The dipole moment μ_z of thioketene from energy bounds alone

Thioketene, H₂CCS, is planar (yz), with C–C′–S in that order along the twofold axis z. It has C–H = 1.09 Å, C–C′ = 1.31 Å, C′–S = 1.56 Å and ∠HCC′ = 121°. Ĥ is the Coulomb Hamiltonian of 8 electrons (22 more are frozen) in 9 orbitals: 9a₁² 2b₁² 3b₂² 3b₁² of Hartree–Fock (RHF) in cc-pVDZ, and the lowest 5 of the 6 virtual combinations closest to the STO-3G space. Its rounded integrals define a finite-basis problem, not the continuum one. Energies are in mEh, with totals counted from E(RHF) = −474.381 Eh. The Fock levels are 9a₁ −585 (65% on S), 2b₁ −499 (46% on C′), 3b₂ −423 (65% on S), 3b₁ −326 (56% on S), 4b₂ 145 (58% on C′), 4b₁ 273 (49% on C′), 10a₁ 463 (46% on S), 11a₁ 609 (51% on H) and 5b₂ 711. Percentages are uncertified weights of orbitals on sets of like atoms and, below, of vectors in excitations i → a of the RHF determinant (only the largest are listed).

ψ is the lowest of 1386 ¹A₁ states (in C₂v), and A is the dipole moment μ_z, Σqz over all charges q, about the centre of nuclear charge (in D). Operators are projected on these states. Enclose ⟨A⟩ in ψ from the concavity of the lowest energy of Ĥ + λA, using a sharp floor under the second level and these trial states, found anew at each λ in fixed orbitals: configuration interaction truncated by excitation rank. Bounds are rounded outwards. Widths are taken from the printed bounds; other table entries, intermediate steps and diagnostics use unrounded values.

As exceptions, the worked example's bounds on ⟨A⟩, its δ, each λ* and ratios quoted in the text come from the printed numbers. The Ritz bound U is rounded up, and Temple's L down.

Shell by shell, RHF gives 6.546 (frozen electrons) − 2×3.355 (9a₁) + 2×0.914 (2b₁) − 2×1.880 (3b₂) + 2×0.279 (3b₁) ≈ −1.54. A's spectrum lies between A₋ = −22.6 and A₊ = 70.1. With ψ as a trial state, the lowest ¹A₁ level of Ĥ + λ(A + 1.5) obeys E₀(λ) ≤ E₀(0) + λ(⟨A⟩ + 1.5). So ⟨A⟩ is enclosed by a Ritz bound U ≥ E₀(0) and Temple's L = E − σ²/(β − E) ≤ E₀(±λ), where E and σ are a trial state's mean energy and spread. β is the second level (at λ = 0, 57% 3b₂ → 4b₂) rounded down, and is proved by an untimed Cholesky factorization after lifting the lowest state. λ is in mEh per D.

CISDT (280 functions) has U = −60.2. At λ = 10, L = −66.74 − 50.870²/(250 + 66.74) ≈ −75.0, so ⟨A⟩ ≥ −1.5 + (−75.0 + 60.2)/10 ≈ −3.0. At λ = −10, L = −75.73 − 64.454²/(215 + 75.73) ≈ −90.1, so ⟨A⟩ ≤ −1.5 + (−60.2 + 90.1)/10 ≈ 1.5.
λ | E | σ | β | L | ⟨A⟩
−50 | −370.3 | 70.3 | −111 | −389.4 | ≤ 5.1
−20 | −114.1 | 66.3 | 165 | −129.8 | ≤ 2.0
−10 | −75.7 | 64.5 | 215 | −90.1 | ≤ 1.5
−5 | −65.2 | 62.0 | 232 | −78.2 | ≤ 2.1
−2 | −61.6 | 60.1 | 240 | −73.6 | ≤ 5.2
0 | −60.3 | 58.7 | 244 | −71.7 | –
2 | −59.9 | 57.2 | 247 | −70.6 | ≥ −6.7
5 | −60.9 | 54.8 | 250 | −70.6 | ≥ −3.6
10 | −66.7 | 50.9 | 250 | −75.0 | ≥ −3.0
20 | −93.9 | 45.8 | 238 | −100.3 | ≥ −3.6
50 | −288.9 | 46.9 | 35 | −295.8 | ≥ −6.3

Summed over excited states, the uncertified curvature −E₀″(0) is χ = 2×5.16²/405 (56% 3b₁ → 4b₁) + 2×1.43²/527 (67% 2b₁ → 4b₁) + 2×3.40²/762 (38% 9a₁ → 10a₁) + 2×3.11²/784 (31% 9a₁ → 10a₁) + … ≈ 0.217. If the uncertainty δ = U − L(0) = 11.5 and χ stayed constant, ±λ would give a width of 2δ/λ + χλ, which is least, 4.5, at λ* = √(23.0/0.217) ≈ 10. Of the actual 4.5, rounding aside, about 49% comes from curvature, 43% from the errors of L and the rest from the error of U. Upper bounds E cannot replace L: doing so at λ = ±0.2 would claim [−1.091, −1.047], and miss the true −1.033.

For each trial space, trying round λ in a range set by λ*, the excitation gap and A's spread, and with the width in units of 0.506, the distance from RHF's −1.539 to the uncertified true −1.033:
trial | dimension | ms each | δ | λ* | best λ tried | lower | upper | width
RHF | 1 | <0.1 | 270 | 50 | ±20 | A₋ | 30 | 100
CISD | 68 | 0.4 | 24 | 15 | 20, −10 | −5.0 | 2.4 | 15
CISDT | 280 | 3 | 12 | 10 | ±10 | −3.0 | 1.5 | 8.9
CISDTQ | 726 | 29 | 0.89 | 2.9 | ±2 | −1.8 | −0.3 | 3.0
CISDTQ5 | 1128 | 110 | 0.079 | 0.85 | ±1 | −1.22 | −0.84 | 0.75
CISDTQ56 | 1339 | 180 | 0.00030 | 0.053 | ±0.05 | −1.045 | −1.021 | 0.047

From CISDT to CISDTQ56, δ shrinks 40000-fold and the width 190-fold. The RHF value, −1.5395, is first excluded by CISDTQ5, and CISDTQ56 proves that correlation in this space raises ⟨A⟩ by 0.494 to 0.519 D. ⟨A⟩ is negative, as CISDTQ is the first to prove. Of the uncertified shift, 0.506, changes of occupation (chiefly 2b₁ −0.030, 3b₂ −0.049, 3b₁ −0.037, 4b₂ +0.049 and 4b₁ +0.066) supply 0.411. The other 0.095 is off-diagonal, A_pq times the density matrix, with its largest terms from 3b₂–4b₂ (2×3.87×0.0421 ≈ 0.33), 2b₁–3b₁ (2×5.05×(−0.0197) ≈ −0.20) and 3b₁–4b₁ (2×4.12×0.0123 ≈ 0.10).

Varying C–C′, with new orbitals, CISDTQ56 gives:
C–C′ | RHF value | β − U | δ | λ | lower | upper
1.10 Å | −2.57 | 310 | 0.00018 | ±0.05 | −1.942 | −1.924
1.31 Å | −1.54 | 306 | 0.00030 | ±0.05 | −1.045 | −1.021
1.50 Å | −0.79 | 289 | 0.00064 | ±0.1 | −0.493 | −0.455

So ⟨A⟩ rises at each step from 1.10 Å to 1.50 Å.